A bulk donor with uniaxial chiral spin–orbit coupling, in a Zeeman field

In effective atomic units, H = ½p² + 0.4(σ_xp_x + σ_yp_y) + ½σ_zp_z − ½σ_z − 1/r, with Pauli matrices σ. Enclose E, the lowest level with J_z = L_z + σ_z/2 = 1/2, in the 3D continuum.

Bounds are rounded outwards (lower ones down, upper ones up). Gaps and percentages come from the printed numbers.

Without the attraction, H₀ has the lowest band ½p² − √((0.4p_x)² + (0.4p_y)² + (½p_z − 0.5)²). At its minimum the spin lies along the field, and the energy is E₀ = −0.5²/2 − 0.5 = −0.625.

Absorbing the coupling into a matrix gauge field costs at most (0.16 + 0.16 + 0.25)/2, so the diamagnetic inequality gives E ≥ −0.5 − 0.285 − 0.5 = −1.285. Giving 0.33p² to the attraction puts its lowest level in this sector, n = 1, at −0.5/0.66. Then the band of H₀ − 0.33p² starts at −0.5²/0.68 − 0.5 = −59/68. Together, E ≥ −1.6253. From above, the trial function e^(−λr) with nℓ, m, spin = 1s, 0, ↑ has ⟨H⟩ = 0.5λ² − λ − 0.5, and λ = 1 gives E ≤ −1.

To prove E ≥ ε, show that H − ε has no negative eigenvalue. For a share t of the kinetic energy, write H − ε = [t(p² + λ²)/2 − 1/r] + W. The bracket is diagonal in the Sturmians, which are Coulomb functions with the common exponent λ and ⟨1/r⟩ = 1, here times i^ℓ. Its entries are tλn − 1, with n = radial nodes + ℓ + 1, so only the first few are negative. If W ≥ 0, then W ≥ WP(PWP)⁻¹PW for any projector P (Aronszajn), and with P on a few Sturmians that leaves a finite matrix. For one function φ, with w = ⟨s, Wφ⟩ on each Sturmian s, the determinant changes sign, so that one negative eigenvalue is lifted, if ⟨φ, Wφ⟩ + Σw²/(tλn − 1) < 0. Sturmians left out of a table have w = 0.

Take t = 0.58, λ = 1.3 and ε = −1.31. Then the band of H₀ − 0.29p² starts at −0.5²/0.84 − 0.5 = −67/84. That is at least ε + tλ²/2 = −0.8199, so W ≥ 0. For the single Sturmian φ with nℓ, m, spin = 1s, 0, ↑,
  Wφ = [0.546/r + 0.465 + 0.4(σ_xp_x + σ_yp_y) + ½σ_zp_z − ½σ_z]φ.
The table has each operator's element between s and φ at λ = 1. By scaling, w is their sum with the weights 0.465/1.3 ≈ 0.35769, 0.4, 0.5 and −0.5/1.3 ≈ −0.38462, plus 0.546 for s = φ.
s (nℓ, m, spin) | overlap | σ_xp_x + σ_yp_y | σ_zp_z | σ_z | w | tλn − 1 | w²/(tλn − 1)
1s, 0, ↑ | 1 | 0 | 0 | 1 | 0.5191 | −0.246 | −1.095
2s, 0, ↑ | −√2/2 | 0 | 0 | −√2/2 | 0.01904 | 0.508 | 7.1e-4
2p, 1, ↓ | 0 | −1 | 0 | 0 | −0.4000 | 0.508 | 0.3150
2p, 0, ↑ | 0 | 0 | √2/2 | 0 | 0.3536 | 0.508 | 0.2461
The last column and ⟨φ, Wφ⟩ = 0.5191 add up to −0.014 < 0. That lifts the bracket's only negative entry, so E ≥ −1.31.

A mixture φ = Σ c·s does better, at t = 0.5, λ = 1.3 and ε = −1.191. Then the band of H₀ − 0.25p² starts at −0.5²/1 − 0.5 = −0.75. That covers ε + tλ²/2 = −0.7685. With ⟨X⟩ for ⟨s, Xφ⟩ at λ = 1.3,
  w = ⟨s, Wφ⟩ = 0.65·n·c + 0.346⟨1⟩ + 0.4⟨σ_xp_x + σ_yp_y⟩ + 0.5⟨σ_zp_z⟩ − 0.5⟨σ_z⟩.
s (nℓ, m, spin) | c | ⟨1⟩ | ⟨σ_xp_x + σ_yp_y⟩ | ⟨σ_zp_z⟩ | ⟨σ_z⟩ | w | tλn − 1 | w²/(tλn − 1)
1s, 0, ↑ | 15 | 12.082 | −2.0000 | −2.1213 | 12.082 | 6.0287 | −0.35 | −103.84
2s, 0, ↑ | −1 | −9.6974 | 0 | 0 | −9.6974 | 0.19340 | 0.3 | 0.125
2p, 1, ↓ | 2 | 3.07692 | −15.0000 | 0 | −3.07692 | −0.79693 | 0.3 | 2.1170
2p, 0, ↑ | −3 | −4.61538 | 0 | 10.6066 | −4.61538 | 2.1141 | 0.3 | 14.898
3s, 0, ↑ | 0 | 0.942111 | 1.15470 | 1.22474 | 0.942111 | 0.92916 | 0.95 | 0.90878
3p, 1, ↓ | 0 | −1.53846 | 1.41421 | 0 | 1.53846 | −0.73585 | 0.95 | 0.570
3p, 0, ↑ | 0 | 2.3077 | 0 | −1.0000 | 2.3077 | −0.85539 | 0.95 | 0.770
3d, 1, ↓ | 0 | 0 | 4.24264 | −2.00000 | 0 | 0.69706 | 0.95 | 0.511
3d, 0, ↑ | 0 | 0 | 1.6330 | −3.4641 | 0 | −1.0789 | 0.95 | 1.2253
Here Σ cw = 82.30 and the last column sums to −82.71. Their total is negative, so E ≥ −1.191.

Now P takes all Sturmians with n ≤ N. The upper bound is Rayleigh–Ritz's in the same shells, with its own λ, and both are checked in interval arithmetic.
N | functions | λ | t | lower | upper | gap/binding | seconds, given λ
1 | 1 | 1.3 | 0.58 | −1.31 | −1.00 | 0.56 | 0.009
2 | 4 | 1.3 | 0.5 | −1.187 | −1.161 | 0.047 | 0.009
3 | 9 | 1.3 | 0.5 | −1.17529 | −1.1735 | 0.0033 | 0.009
5 | 25 | 1.3 | 0.5 | −1.1747061 | −1.1746984 | 1.4e-5 | 0.01
7 | 49 | 1.3 | 0.5 | −1.174703816 | −1.174703786 | 5.5e-8 | 0.01
The binding energy obeys 0.549703786 ≤ E₀ − E ≤ 0.549703816, and relative gaps use its lower end. The earlier lower bounds fall short of the best upper one by 20% (diamagnetic inequality), 82% (shared kinetic energy), 25% (one-function projection) and 3.0% (mixture).

Perturbation theory from −1/2 adds −0.5 at first order, and −0.285 (ℓ = 1) at second order. Its total, −1.285, is below the best lower bound by 20% of the binding energy.

Keeping only the lowest angular momenta, at N = 5 and the same λ, with t searched afresh:
max ℓ | its weight in ψ at N = 7 (uncertified) | lower | upper
0 | 0.8098 | −1.30 | −0.99
1 | 0.1794 | −1.1812 | −1.1662
2 | 0.0102 | −1.17499 | −1.17423
3 | 5.1e-4 | −1.174716 | −1.174680

The best Ritz function's moments (uncertified), with the first trial's in brackets, are ⟨1/r⟩ ≈ 1.06 (1.00), ⟨r⟩ ≈ 1.39 (1.50), ⟨σ_xp_x + σ_yp_y⟩ ≈ −0.262 (0), ⟨σ_zp_z⟩ ≈ −0.464 (0) and ⟨σ_z⟩ ≈ 0.949 (1.00).

Varying a factor on the coupling:
factor | E₀ | binding at least | at most
0.3 | −0.51125 | 0.50509 | 0.50510
0.7 | −0.56125 | 0.52611 | 0.52612
1 | −0.625 | 0.54970 | 0.54971
1.4 | −0.745 | 0.58698 | 0.58699

The sector's lowest level of H + gσ_z is concave in g, and its slope is the mean ⟨σ_z⟩. So the chords between lower bounds at ±g and E ≤ −1.174703786 enclose that mean.
g | lower at g | lower at −g | mean ≥ | ≤
0.1 | −1.080394966 | −1.270108966 | 0.943 | 0.955
0.01 | −1.165217618 | −1.184200847 | 0.9486 | 0.9498
0.002 | −1.172805699 | −1.176602367 | 0.94904 | 0.94930